Choosing moments to bound the energy of 1,5-naphthyridine in the Pariser–Parr–Pople model

The molecule is C₈H₆N₂, with the SMILES c1cnc2cccnc2c1. Its 10 heavy atoms, numbered in that order, have one π orbital each, and the 11 bonds are 1–2–…–10, 1–10 and 4–9. The Hamiltonian is H = −t Σ hᵢⱼ + Σ εᵢnᵢ + U Σ nᵢ↑nᵢ↓ + Σ Vᵢⱼ(nᵢ − 1)(nⱼ − 1), where hᵢⱼ = Σσ (c†ᵢσ cⱼσ + h.c.) hops along a bond. Here t = 2.4 eV and U = 8 eV. The site energy εᵢ is −2 eV on nitrogens 3 and 8, and 0 elsewhere. The geometry is idealized as flat, with bonds of 1.4 Å and regular rings. The last sum has each pair of atoms once. At r Å apart, Vᵢⱼ is the screened form U/(2√(1 + 0.6117r²)) rounded to 0.01 eV, which at the shortest distances gives 2.70 eV at 1.40 Å, 1.87 eV at 2.42 Å and 1.66 eV at 2.80 Å.

E₀ is the lowest energy of this finite lattice model with 10 π electrons. Which of 10 families of constraints raise a lower bound on it most cheaply?

Bounds are rounded outwards (lower ones down, upper ones up). Unless stated otherwise, gaps and percentages come from the printed numbers.

The Hückel levels are −6.013, −4.570, −3.528, −2.400, −2.248, 0.850, 2.400, 2.504, 3.757 and 5.248 eV, so 10 free electrons close a shell below a gap of 3.098 eV, at a total of −37.52 eV. With the interaction, the best determinant found, which breaks spin symmetry with |n↑ − n↓| up to 0.18, gives E₀ ≤ −23.6361 eV, and a Lanczos vector of spin 0 over 63,504 determinants gives E₀ ≤ −25.5863 eV. Their difference, 1.9502 eV, serves as the correlation energy.

A ground state makes the matrix ⟨A†B⟩ positive semidefinite for A, B in any list of operators, and has ⟨A†(Σnᵢ − 10)⟩ = 0, so the least ⟨H⟩ under these conditions is a lower bound. The first list has 1, cᵢσ, nᵢ, nᵢ↑nᵢ↓, cᵢ↑cᵢ↓, the spins Sᵢ and their adjoints. Averaging over spin rotations and the symmetry (1↔6, 2↔7, 3↔8, 4↔9, 5↔10) leaves 180 unknown moments, and the bound is −36.8398 eV. No state has the optimal moments found. They make atom 1 empty, single and double with probabilities p₀ = 0.000, p₁ = 1.000 and p₂ = 0.000, for which Cauchy–Schwarz limits √(⟨h₁₂⟩² + ⟨h₁,₁₀⟩²) to √(8p₁)(√p₀ + √p₂) = 0.00, yet they have √(1.206² + 1.449²) = 1.89.

At atom 4 the equations of motion are
  [c₄↑, H] = −2.4c₃↑ − 2.4c₅↑ − 2.4c₉↑ + 8n₄↓c₄↑ + φc₄↑,
  [n₄↓c₄↑, H] = 8n₄↓c₄↑ + φn₄↓c₄↑ − 2.4(n₄↓c₃↑ − S⁻₄c₃↓ + c†₃↓c₄↑c₄↓) − 2.4(n₄↓c₅↑ − S⁻₄c₅↓ + c†₅↓c₄↑c₄↓) − 2.4(n₄↓c₉↑ − S⁻₄c₉↓ + c†₉↓c₄↑c₄↓),
where φ = 2.7(n₃ − 1) + 2.7(n₅ − 1) + 2.7(n₉ − 1) + 1.87(n₂ − 1) + … is the potential of the other atoms.
They suggest some of these 10 candidates, each taken together with adjoints, spin-rotated images and i ↔ j:
- Hubbard operators: nᵢ↓cᵢ↑ on the 10 atoms
- hops: Σσ c†ᵢσ cⱼσ on the 11 bonds
- spin-flip hops: c†ᵢ↑cⱼ↓ on the 11 bonds
- spin-dressed electrons: Sᶻᵢcⱼ↑ + S⁻ᵢcⱼ↓ on the 11 bonds
- charge-dressed electrons: nᵢcⱼ↑ on the 11 bonds
- electron triples: cᵢ↑cᵢ↓cⱼ↑ on the 11 bonds
- spin-dressed Hubbard operators: Sᶻᵢ(nⱼ↓ − ½)cⱼ↑ + S⁻ᵢ(nⱼ↑ − ½)cⱼ↓ on the 11 bonds
- distant pair dressings: c†ₖ↓cᵢ↑cᵢ↓ on the 14 pairs i, k two bonds apart
- distant pairs: cᵢσ cₖσ′ on the 14 pairs i, k two bonds apart
- two-site density matrices: ρ ⪰ 0 on the 11 bonds

Each round tries every candidate left. The table gives the share of the remaining gap that it closes, and in brackets the moments that it adds. Of those that close at least 2% and a third of the round's largest share, the best per added moment is kept. A row ends when its family is kept. We stop after six rounds. Figures for sets whose bounds aren't printed use unrounded values.

candidate | round 1 | round 2 | round 3 | round 4 | round 5 | round 6
Hubbard operators | 80% (70)
hops | 40% (159) | 19% (148) | 3% (134) | 13% (127)
spin-flip hops | 0.1% (115) | 0% (104) | 0% (104) | 3% (83) | 15% (76) | 11% (76)
spin-dressed electrons | 0% (213) | 20% (284) | 33% (455)
charge-dressed electrons | 49% (213) | 47% (284)
electron triples | 0% (148) | 3% (136) | <0.1% (122) | 0% (122) | 0% (122) | 0% (122)
spin-dressed Hubbard operators | 0% (241) | 8% (284) | 18% (490) | 11% (598) | 12% (598) | 19% (598)
distant pair dressings | 0% (287) | 9% (385) | 6% (631) | 11% (820) | 11% (820) | 15% (820)
distant pairs | 0% (168) | 0% (154) | 0% (154) | 2% (154) | 8% (134) | 9% (134)
two-site density matrices | 26% (17) | 5% (0) | 0% (0) | 0% (0) | 8% (0)

round | added | moments | largest block | seconds for the kept set | E₀ ≥ | gap/correlation energy
1 | Hubbard operators | 250 | 10 | 0.1 | −27.8616 | 117%
2 | charge-dressed electrons | 534 | 21 | 0.5 | −26.7836 | 61%
3 | spin-dressed electrons | 989 | 32 | 2.4 | −26.3867 | 41%
4 | hops | 1116 | 32 | 3.1 | −26.2815 | 36%
5 | two-site density matrices | 1116 | 32 | 3.7 | −26.2292 | 33%
6 | spin-flip hops | 1192 | 32 | 3.6 | −26.1616 | 29%

The spin-dressed electrons work together with the Hubbard operators: they raise the bound by under 0.001 eV in round 1, but by 0.448 eV in round 2. Once the Hubbard operators are in, the gain from charge-dressed electrons falls from 5.562 eV to 1.0780 eV. Leaving one family out of the final set multiplies its gap by 2.1 (Hubbard operators), 1.33 (charge-dressed electrons), 1.73 (spin-dressed electrons), 1.34 (hops), 1.03 (two-site density matrices) and 1.12 (spin-flip hops).

Here are some uncertified moments of the optima found, beside the symmetry-averaged trial state's. Spin correlations are left out where the energy needn't fix them yet.

moment | round 1 | round 2 | round 6 | trial state
⟨n₁⟩ | 0.987 | 0.989 | 0.988 | 0.990
⟨n₂⟩ | 0.929 | 0.928 | 0.926 | 0.920
⟨n₃⟩ | 1.161 | 1.159 | 1.165 | 1.170
⟨n₄⟩ | 0.951 | 0.953 | 0.955 | 0.956
⟨n₅⟩ | 0.972 | 0.971 | 0.967 | 0.964
⟨n₁↑n₁↓⟩ | 0.148 | 0.148 | 0.155 | 0.167
⟨n₂↑n₂↓⟩ | 0.125 | 0.122 | 0.128 | 0.136
⟨n₃↑n₃↓⟩ | 0.243 | 0.244 | 0.255 | 0.269
⟨n₄↑n₄↓⟩ | 0.153 | 0.152 | 0.160 | 0.171
⟨n₅↑n₅↓⟩ | 0.132 | 0.133 | 0.141 | 0.151
⟨h₁₂⟩ | 1.176 | 1.152 | 1.134 | 1.114
⟨h₁,₁₀⟩ | 1.304 | 1.297 | 1.317 | 1.361
⟨h₂₃⟩ | 1.299 | 1.289 | 1.307 | 1.350
⟨h₃₄⟩ | 1.060 | 1.054 | 1.044 | 1.014
⟨h₄₅⟩ | 1.061 | 1.050 | 1.046 | 1.020
⟨h₄₉⟩ | 0.992 | 0.973 | 0.987 | 1.047
⟨S₁·S₂⟩ | – | – | −0.230 | −0.201
⟨S₁·S₁₀⟩ | – | – | −0.308 | −0.305
⟨S₂·S₃⟩ | – | – | −0.294 | −0.291
⟨S₃·S₄⟩ | – | – | −0.186 | −0.158
⟨S₄·S₅⟩ | – | – | −0.192 | −0.164
⟨S₄·S₉⟩ | – | – | −0.153 | −0.164

With the multipliers checked in interval arithmetic, the families kept give −26.1616 ≤ E₀ ≤ −25.5863 eV.